Symmetry sectors of the t–J model on a square pyramid

The bonds ⟨ij⟩ are 1–2, 1–4, 1–5, 2–3, 2–5, 3–4, 3–5, 4–5. N electrons, at most one to a site, hop with amplitude −t and interact by Σ J(Sᵢ·Sⱼ − nᵢnⱼ/4). Enclose the lowest eigenvalue E₀, and find its symmetry, for
  (a) N = 2; t = −1; J = 1
  (b) N = 2; t = −1 on 1–2, 1–4, 2–3, 3–4 and 1 elsewhere; J = 1 on 1–2, 1–4, 2–3, 3–4 and 6 elsewhere
  (c) N = 2; t = −1; J = 6 on 1–2, 1–4, 2–3, 3–4 and 4 elsewhere

Bounds are rounded outwards (lower ones down, upper ones up), and the distance from E₀ to the levels of any other sector is rounded down.

(a) Label an empty site 0, and order the creation operators by site, ↑ before ↓. A symmetry relabels them, and reordering gives a sign. Take Sᶻ = 0, which every multiplet has. Split the 20 states by their signs under the site swap (1 2)(3 4), the site swap (1 3)(2 4) and ↑ ↔ ↓. In a sector, the amplitudes of a few configurations fix the rest, and each row below gives Hψ at one of them.

Sector (+ + +), on ↑000↓: one level, 2.

Sector (+ + −), on ↑↓000, ↑0↓00, ↑00↓0, ↑000↓: [[−1, 2, 0, 2], [2, 0, 2, 2], [0, 2, −1, 2], [1, 1, 1, 1]]. Its characteristic polynomial is x⁴ + x³ − 15x² − 25x − 10 = (x + 1)(x³ − 15x − 10). At x = −3.49 − u, x³ − 15x − 10 is −(u³ + 10.47u² + 21.5403u + 0.158…), which has no zero for u ≥ 0, and at x = −3.48 it has the other sign, about 0.056. The factor x + 1 vanishes at −1. So the lowest root lies between −3.49 and −3.48.

Sector (+ − +), on ↑0↓00, ↑00↓0, ↑000↓: [[0, 2, 2], [2, 0, 2], [1, 1, 0]]. Its polynomial is x³ − 8x − 8 = (x + 2)(x² − 2x − 4). The factor x² − 2x − 4 first vanishes at 1 − √5 ≈ −1.24. The lowest root is −2.

Sector (+ − −), on ↑↓000, ↑000↓: [[−1, 2], [1, −1]]. Each diagonal entry, less the sizes of the rest of its row, gives the start of a Gershgorin disc: −3, −2. So no level is below −3.

Sector (− + +), on ↑↓000, ↑00↓0, ↑000↓: [[0, 0, 2], [0, 0, 2], [1, 1, −2]]. Its polynomial is x³ + 2x² − 4x = x(x² + 2x − 4). The lowest root is −1 − √5 ≈ −3.2361.

Sector (− + −), on ↑0↓00, ↑000↓: [[0, 2], [1, −3]]. Its polynomial is x² + 3x − 2. The lowest root is −3/2 − √17/2 ≈ −3.5616.

Sector (− − +), on ↑↓000, ↑0↓00, ↑000↓: [[0, 2, 2], [2, 0, 2], [1, 1, 0]]. Its polynomial is that of (+ − +).

Sector (− − −), on ↑00↓0, ↑000↓: [[−1, 2], [1, −1]]. Gershgorin's discs start at −3, −2. So no level is below −3.

So E₀ = −3/2 − √17/2 ≈ −3.5616, in sector (− + −). Every level of the other sectors is at least 0.07 higher. Under ↑ ↔ ↓, total spin S has the sign (−1)^(N/2 − S), and only S = 0 and 1 occur. The spin is 0.

(b) Split the 20 states by their signs under the site swap (1 2)(3 4), the site swap (1 3)(2 4) and ↑ ↔ ↓.

Sector (+ + +), on ↑000↓: one level, 2.

Sector (+ + −), on ↑↓000, ↑0↓00, ↑00↓0, ↑000↓: [[−1, 2, 0, −2], [2, 0, 2, −2], [0, 2, −1, −2], [−1, −1, −1, −4]]. Gershgorin's discs start at −5, −6, −5, −7. So no level is below −7.

Sector (+ − +), on ↑0↓00, ↑00↓0, ↑000↓: [[0, 2, −2], [2, 0, −2], [−1, −1, 0]]. Gershgorin's discs start at −4, −4, −2. So no level is below −4.

Sector (+ − −), on ↑↓000, ↑000↓: [[−1, −2], [−1, −6]]. Gershgorin's discs start at −3, −7. So no level is below −7.

Sector (− + +), on ↑↓000, ↑00↓0, ↑000↓: [[0, 0, −2], [0, 0, −2], [−1, −1, −2]]. Gershgorin's discs start at −2, −2, −4. So no level is below −4.

Sector (− + −), on ↑0↓00, ↑000↓: [[0, −2], [−1, −8]]. Its polynomial is x² + 8x − 2. The lowest root is −4 − 3√2 ≈ −8.2426.

Sector (− − +), on ↑↓000, ↑0↓00, ↑000↓: [[0, 2, −2], [2, 0, −2], [−1, −1, 0]]. Gershgorin's discs start at −4, −4, −2. So no level is below −4.

Sector (− − −), on ↑00↓0, ↑000↓: [[−1, −2], [−1, −6]]. Gershgorin's discs start at −3, −7. So no level is below −7.

So E₀ = −4 − 3√2 ≈ −8.2426, in sector (− + −). Every level of the other sectors is at least 1.24 higher. The spin is 0.

(c) Split the 20 states by their signs under the site swap (1 2)(3 4), the site swap (1 3)(2 4) and ↑ ↔ ↓.

Sector (+ + +), on ↑000↓: one level, 2.

Sector (+ + −), on ↑↓000, ↑0↓00, ↑00↓0, ↑000↓: [[−6, 2, 0, 2], [2, 0, 2, 2], [0, 2, −6, 2], [1, 1, 1, −2]]. Its polynomial is x⁴ + 14x³ + 46x² − 56x − 264 = (x + 6)(x³ + 8x² − 2x − 44). At x = −7.49 − u, x³ + 8x² − 2x − 44 is −(u³ + 14.47u² + 46.4603u + 0.408…), and at x = −7.48 it is about 0.054. The factor x + 6 vanishes at −6. So the lowest root lies between −7.49 and −7.48.

Sector (+ − +), on ↑0↓00, ↑00↓0, ↑000↓: [[0, 2, 2], [2, 0, 2], [1, 1, 0]]. Gershgorin's discs start at −4, −4, −2. So no level is below −4.

Sector (+ − −), on ↑↓000, ↑000↓: [[−6, 2], [1, −4]]. Its polynomial is x² + 10x + 22. The lowest root is −5 − √3 ≈ −6.7321.

Sector (− + +), on ↑↓000, ↑00↓0, ↑000↓: [[0, 0, 2], [0, 0, 2], [1, 1, −2]]. Gershgorin's discs start at −2, −2, −4. So no level is below −4.

Sector (− + −), on ↑0↓00, ↑000↓: [[0, 2], [1, −6]]. Gershgorin's discs start at −2, −7. So no level is below −7.

Sector (− − +), on ↑↓000, ↑0↓00, ↑000↓: [[0, 2, 2], [2, 0, 2], [1, 1, 0]]. Gershgorin's discs start at −4, −4, −2. So no level is below −4.

Sector (− − −), on ↑00↓0, ↑000↓: [[−6, 2], [1, −4]]. Its polynomial is that of (+ − −).

So −7.49 ≤ E₀ ≤ −7.48, in sector (+ + −). Every level of the other sectors is at least 0.48 higher. The spin is 0.